Cutting a C₁₄H₁₄ hydrocarbon with one hexagon into fragments: lower bounds in the extended Hubbard model

The molecule is C₁₄H₁₄, with the SMILES C=CC(C=C)=CC=C1C=CC=CC1=C. Its 14 carbons, numbered in that order, have one π orbital each, and the 14 bonds are 1–2–3–4–5, 6–7–…–14, 3–6 and 8–13. The Hamiltonian is H = −t Σ hᵢⱼ + U Σ nᵢ↑nᵢ↓ + V Σ (nᵢ − 1)(nⱼ − 1), where hᵢⱼ = Σσ (c†ᵢσ cⱼσ + h.c.) hops along a bond. Here t = 1, U = 3 and V = 0.5 on the bonds, so energies are in units of t.

We bound E₀, the lowest energy of this finite lattice model with 14 π electrons, using interacting pieces of at most six atoms.

Bounds are rounded outwards (lower ones down, upper ones up). Gaps and percentages come from the printed numbers.

From above, the best determinant found, which breaks spin symmetry with |n↑ − n↓| up to 0.78, gives −9.253 and a matrix-product state of bond dimension 200 gives E₀ ≤ −10.464, with a hopping energy of −15.7. For a lower bound, put xᵢ = nᵢ − 1 and qᵢ = xᵢ²/2. Since Σxᵢ = 0, the on-site terms equal 3Σqᵢ. If H is cut into pieces, E₀ is at least the sum of their lowest eigenvalues, each taken over all electron numbers N and spins S (Anderson's bound).

Start with the bonds. Each term is shared equally among those of the 14 pieces that contain it. Like pieces share a row.

piece | how many | N, S | energy ≥
−h₁₂ + 3q₁ + (3/2)q₂ + (1/2)x₁x₂ | 2 | 2, 0 | −1.309
−h₂₃ + (3/2)q₂ + q₃ + (1/2)x₂x₃ | 6 | 2, 0 | −1.660
−h₆₇ + (3/2)(q₆ + q₇) + (1/2)x₆x₇ | 4 | 2, 0 | −1.562
−h₈,₁₃ + q₈ + q₁₃ + (1/2)x₈x₁₃ | 1 | 2, 0 | −1.766
−h₁₃,₁₄ + q₁₃ + 3q₁₄ + (1/2)x₁₃x₁₄ | 1 | 2, 0 | −1.387

So E₀ ≥ −2×1.309 − 6×1.660 − 4×1.562 − 1.766 − 1.387 = −21.979. The pieces' ground states disagree: ⟨q₁₃⟩ is 0.162 in {13, 14} but 0.219 in {8, 13} (the symmetry-averaged trial state has 0.172). Moving a little of a term to the piece where it contributes the higher energy raises the sum.

The next table tunes the shares, then adds a free-electron piece that spans the whole graph (its minimum is −Σ|one-electron levels|), and then lets overlapping pieces trade terms Sᵢ·Sⱼ, xᵢxⱼ and longer hops that cancel in the sum. A piece that lies inside a larger one is dropped. A linking piece is a bond that those rings miss, with its neighbours if that makes at most six.

pieces | how many | atoms in each | equal | tuned | free piece | trades | gap/hopping energy | seconds
bonds | 14 | 2 | −21.98 | −21.87 | −15.42 | −15.42 | 32% | 0.7
stars (an atom and its neighbours) | 11 | 3–4 | −13.40 | −11.95 | −11.95 | −11.93 | 9.3% | 1.0
connected triples | 17 | 3 | −14.74 | −13.14 | −12.70 | −12.64 | 14% | 2.7
hexagons with linking pieces | 7 | 4–6 | −13.13 | −11.36 | −11.36 | −11.13 | 4.2% | 5.3
connected sets of four | 23 | 4 | −14.71 | −11.79 | −11.79 | −11.39 | 5.9% | 6.6
bonds with all their neighbours | 11 | 4–6 | −13.57 | −11.61 | −11.61 | −11.15 | 4.4% | 8.3

For the hexagons with linking pieces, the three steps remove 66%, 0% and 9% of the equal shares' gap.

Here is a whole certificate on the hexagons with linking pieces, with the shares from the column “tuned” rounded. Copies are images under the symmetry (1↔5, 2↔4). A piece's slack is its mean in the symmetry-averaged trial state less its bound.

piece | copies | N, S | energy ≥ | slack
−h₁₂ − 0.8h₂₃ − 0.15(h₃₄ + h₃₆) + 3q₁ + 2.9q₂ + 1.1q₃ + 0.05(q₄ + q₆) + 0.5x₁x₂ + 0.2(x₂x₃ + x₃x₄ + x₃x₆) | 2 | 5, 1/2 | −1.747 | 0.091
−0.05(h₂₃ + h₃₄) − 0.3(h₃₆ + h₆₇) + 0.05(q₂ + q₄) + 0.6q₃ + 1.15q₆ + 0.2q₇ + 0.1(x₂x₃ + x₃x₄ + x₃x₆) | 1 | 5, 1/2 | −0.580 | 0.104
−0.4h₃₆ − 0.45h₆₇ − 0.05h₇₈ + 0.2q₃ + 1.4q₆ + 0.8q₇ − 0.05q₈ + 0.1x₆x₇ + 0.2x₇x₈ | 1 | 4, 0 | −0.839 | 0.138
−0.25h₆₇ − 0.95h₇₈ − 0.6h₈₉ − 0.5h₈,₁₃ + 0.35q₆ + 2q₇ + 3.2q₈ + 0.3q₉ − 0.05q₁₃ + 0.4x₆x₇ + 0.3(x₇x₈ + x₈x₁₃) + 0.35x₈x₉ | 1 | 5, 1/2 | −1.820 | 0.291
−0.4h₈₉ + 0.1h₈,₁₃ − (h₉,₁₀ + h₁₀,₁₁ + h₁₁,₁₂) − 0.35h₁₂,₁₃ − 0.1q₈ + 2.7q₉ + 3(q₁₀ + q₁₁) + 2.9q₁₂ + 0.15x₈x₉ + 0.5(x₉x₁₀ + x₁₀x₁₁ + x₁₁x₁₂) + 0.35x₁₂x₁₃ | 1 | 6, 0 | −2.949 | 0.118
−0.6h₈,₁₃ − 0.65h₁₂,₁₃ − h₁₃,₁₄ − 0.05q₈ + 0.1q₁₂ + 3.05q₁₃ + 3q₁₄ + 0.2x₈x₁₃ + 0.15x₁₂x₁₃ + 0.5x₁₃x₁₄ | 1 | 4, 1 | −1.731 | 0.117

So E₀ ≥ −2×1.747 − 0.580 − 0.839 − 1.820 − 2.949 − 1.731 = −11.413. The slacks of all copies add up to 0.950, which is this certificate's gap up to rounding, and 31% of that lies in the piece on {6, 7, 8, 9, 13}. The best entry in the table of all the cuts gives −11.13 ≤ E₀ ≤ −10.464.